Ground state of 7 particles with the logarithmic repulsion −ln r in a 2D harmonic trap

7 identical classical particles move in 2 dimensions, each with the energy U = ρ²/2 at distance ρ from the centre. Each of the 21 pairs adds v = −ln r, with r the straight-line distance. Enclose the lowest energy E₀ over all configurations.

Bounds, including the cost of any other n, are rounded outwards (lower ones down, upper ones up). Gaps come from the printed bounds.

The tangent in r² at r = 2.65 gives v ≥ −0.47456 − 0.0712r² (rounded outwards). As Σ_pairs r² ≤ 7 Σρ², each particle is left with U − 0.4984ρ² ≥ 0, and E₀ ≥ −9.97. A regular 7-gon at ρ = 1.73 has the distances 1.501, 2.705, 3.373. Unrounded, they give v = −0.40629, −0.99515, −1.2159, with U = 1.49645, so E₀ ≤ −7.846.

The best of 600 numerical descents (6 mirror lines), with its particles grouped by ρ, and with distances and energies from the unrounded positions:
particles | ρ | azimuths φ (°) | nearest r | ΣU | Σv within
1 | 0 | – | 1.871 | 0 | 0
6 | 1.871 | 0 60 120 180 240 300 | 1.871 | 10.5000000 | −14.7710007
Pairs between rows add −3.7582889. The total, verified and rounded up, gives E₀ ≤ −8.02928.

Let K(x, x′) = Σ_m K_m(ρ, ρ′) cos m(φ − φ′). If each K_m is a positive semidefinite form in a few functions of ρ, then Σ_ij K, with i = j included, is a sum of squares. Subtracting it and sharing the one-body terms among the pairs gives E₀ ≥ 21 min [v − 2K(x, x′) + W(x) + W(x′)] with W = [U − K(x, x)]/6. With functions adapted to the trial configuration above, a semidefinite program picks K at sampled positions, and the minimum is then bounded rigorously on small cells, and far out by the growth of U. Its dual, the relaxed optimum, is a pair distribution that no configuration need have. The table gives its (uncertified) particle count and mean ρ in zones cut midway between the rows above. Gaps are relative to 7a|v′(a)| = 7.00, with a = 1.87 the median nearest distance.
functions for m = 0, 1, … | relaxed optimum | lower bound | gap | seconds
2 1 1 | 0.29 at 0.23, 6.71 at 1.7 | −8.633 | 8.6% | 6.2
3 2 1 1 | 1.2 at 0.91, 5.8 at 1.83 | −8.133 | 1.5% | 6.2
4 3 2 2 1 1 | 1 at ≈0, 6 at 1.87 | −8.02976 | 0.0069% | 7.1

A harmonic costs nothing on a thin ring where its own sum vanishes. On the trial's largest row, the unrounded angles give Σ_ij cos m(φ − φ′) = 0 for m = 1 to 5. Most of the best kernel's gap of 0.00048 is lost in passing from sampled positions to whole cells.

The number n of particles with ρ < 0.9375 is 1 in the trial and 1 in the best kernel's relaxed optimum. Once n is fixed, pairs with two, one or no particles there can have separate minima. For n = 1 a new kernel gives 6 × (−0.37468062) + 15 × (−0.38543417) ≥ −8.02960. One more kernel is made for n = 0 and one for n = 2 to 7 together (22 s in all), and each n takes the best bound from any kernel, the earlier ones included:
n | E, at least
0 | −7.95255
1 | −8.02960
2 | −7.90690
3 | −7.77497
4 to 7 | −7.66955
Every ground state thus has n = 1, and any other n costs at least 0.076 more. In all, −8.02960 ≤ E₀ ≤ −8.02928, a gap of 0.0046% against the tangent's 28%.